An interlayer exciton in a magnetic field

The carriers' planes are d = 0.2 apart, so v = 1/√(r² + 0.04). In excitonic units the relative motion in the continuum plane has H = −½∇² + V, with V = −v + 0.0078125r² for equal masses and zero pseudomomentum in a field B = 0.25. Enclose E, the lowest level with angular momentum m = 1.

Bounds are rounded outwards (lower ones down, upper ones up), and coefficients so as to lower each tangent and raise the parabola. Gaps and percentages come from the printed numbers.

On radial functions, with measure r dr, H = −½(d²/dr² + (1/r)d/dr) + 0.5/r² + V. Near 0, v ≈ 5 − 62.5r², and far out v ≈ 1/r − 0.02/r³. Since V ≥ −1/r, the Coulomb level with no nodes, n = 3/2, gives E ≥ −1²/(2·1.5²) = −2/9. V is convex in 1/r, so it lies above its tangent at r = 2, 0.0888 − 1.111/r. Hence E ≥ 0.0888 − 1.111²/(2·1.5²) ≥ −0.1855. V is concave in r², so it lies below the parabola −0.5152 + 0.02817r² that touches at r = 2.9. Its frequency is ω = √0.05634, so E ≤ −0.5152 + 2ω ≤ −0.0404.

The positive function ψ = r (r + 5.4)^(3.672) exp(−1.24r) has
  Hψ/ψ = V − 0.7688 + 0.84/r + 5.57328/(r + 5.4) − 4.905792/(r + 5.4)².
Interval arithmetic shows that this exceeds −0.159 everywhere, so by Barta's theorem E does too.
Some values, each from the unrounded v:
r | r·v | V | tangent | parabola | Hψ/ψ
0.07 | 0.330 | −4.72 | −15.8 | −0.515 | 7.37
0.2 | 0.707 | −3.54 | −5.47 | −0.514 | 0.735
0.6 | 0.949 | −1.58 | −1.76 | −0.505 | −0.155
1 | 0.981 | −0.973 | −1.02 | −0.487 | −0.151
2 | 0.995 | −0.466 | −0.467 | −0.403 | −0.152
4 | 0.999 | −0.125 | −0.189 | −0.0645 | −0.146
6 | 0.999 | 0.115 | −0.0964 | 0.499 | −0.0630
10 | 1.00 | 0.681 | −0.0223 | 2.30 | 0.338

Temple's E ≥ ⟨H⟩ − variance/(ρ − ⟨H⟩) needs a floor ρ under all but one level of m = 1. The tangent at r = 3.7, with n = 5/2, gives 0.32 − 1.788²/(2·2.5²) ≥ 0.0642. That is used as ρ. The trial φ = r (1 + 1.1r)exp(−1.1r) has Hφ = r (2.42 − 0.6655r)exp(−1.1r) + Vφ, so ⟨H⟩ ≈ 0.3025 − 0.5062 + 0.0565 = −0.1472, the first term being kinetic, with variance 0.00409. Subtracting 0.00409/0.211 gives E ≥ −0.167.

Lehmann's and Ritz's bounds from r (1 + αr)exp(−αr), with a geometric sequence of α chosen afresh in each row. The moments (uncertified) are Ritz's, and the variance is that of the mixture with the highest Temple bound. Gaps are relative to the last ⟨v⟩.
functions | first α | ratio | ⟨r⟩ | ⟨v⟩ | variance | lower | upper | gap/⟨v⟩ | seconds, given the α
1 | 1.1 | – | 2.45 | 0.506 | 0.0041 | −0.167 | −0.147 | 0.039 | 0.01
2 | 1 | 3 | 2.63 | 0.484 | 0.0011 | −0.1508 | −0.1454 | 0.011 | 0.01
3 | 1.2 | 1.3 | 2.46 | 0.508 | 1.8e-4 | −0.14899 | −0.14815 | 0.0017 | 0.02
5 | 0.7 | 1.5 | 2.46 | 0.508 | 5.4e-5 | −0.14843 | −0.14818 | 4.9e-4 | 0.02
8 | 0.5 | 1.3 | 2.46 | 0.509 | 2.8e-6 | −0.148239 | −0.148225 | 2.8e-5 | 0.03
12 | 0.9 | 1.2 | 2.46 | 0.509 | 7.9e-8 | −0.14822638 | −0.14822600 | 7.5e-7 | 0.05
17 | 0.6 | 1.2 | 2.46 | 0.509 | 1.5e-9 | −0.1482260141 | −0.1482260070 | 1.4e-8 | 0.07

So −0.1482260141 ≤ E ≤ −0.1482260070. Half of the variance comes from r < 0.39 with one function, and from r < 0.21 with 17. Relative to ⟨v⟩, the earlier lower bounds fall short of the best upper one by 15% (Coulomb), 7.3% (tangent) and 2.1% (Barta).

Varying B:
B | tangent | parabola | lower | upper
0.0875 | −0.2162 | −0.1105 | −0.20610 | −0.20608
0.175 | −0.2025 | −0.0773 | −0.17932 | −0.17928
0.25 | −0.1855 | −0.0404 | −0.14823 | −0.14822
0.35 | −0.1569 | 0.016 | −0.09922 | −0.09918
0.7 | −0.0253 | 0.2478 | 0.11096 | 0.11103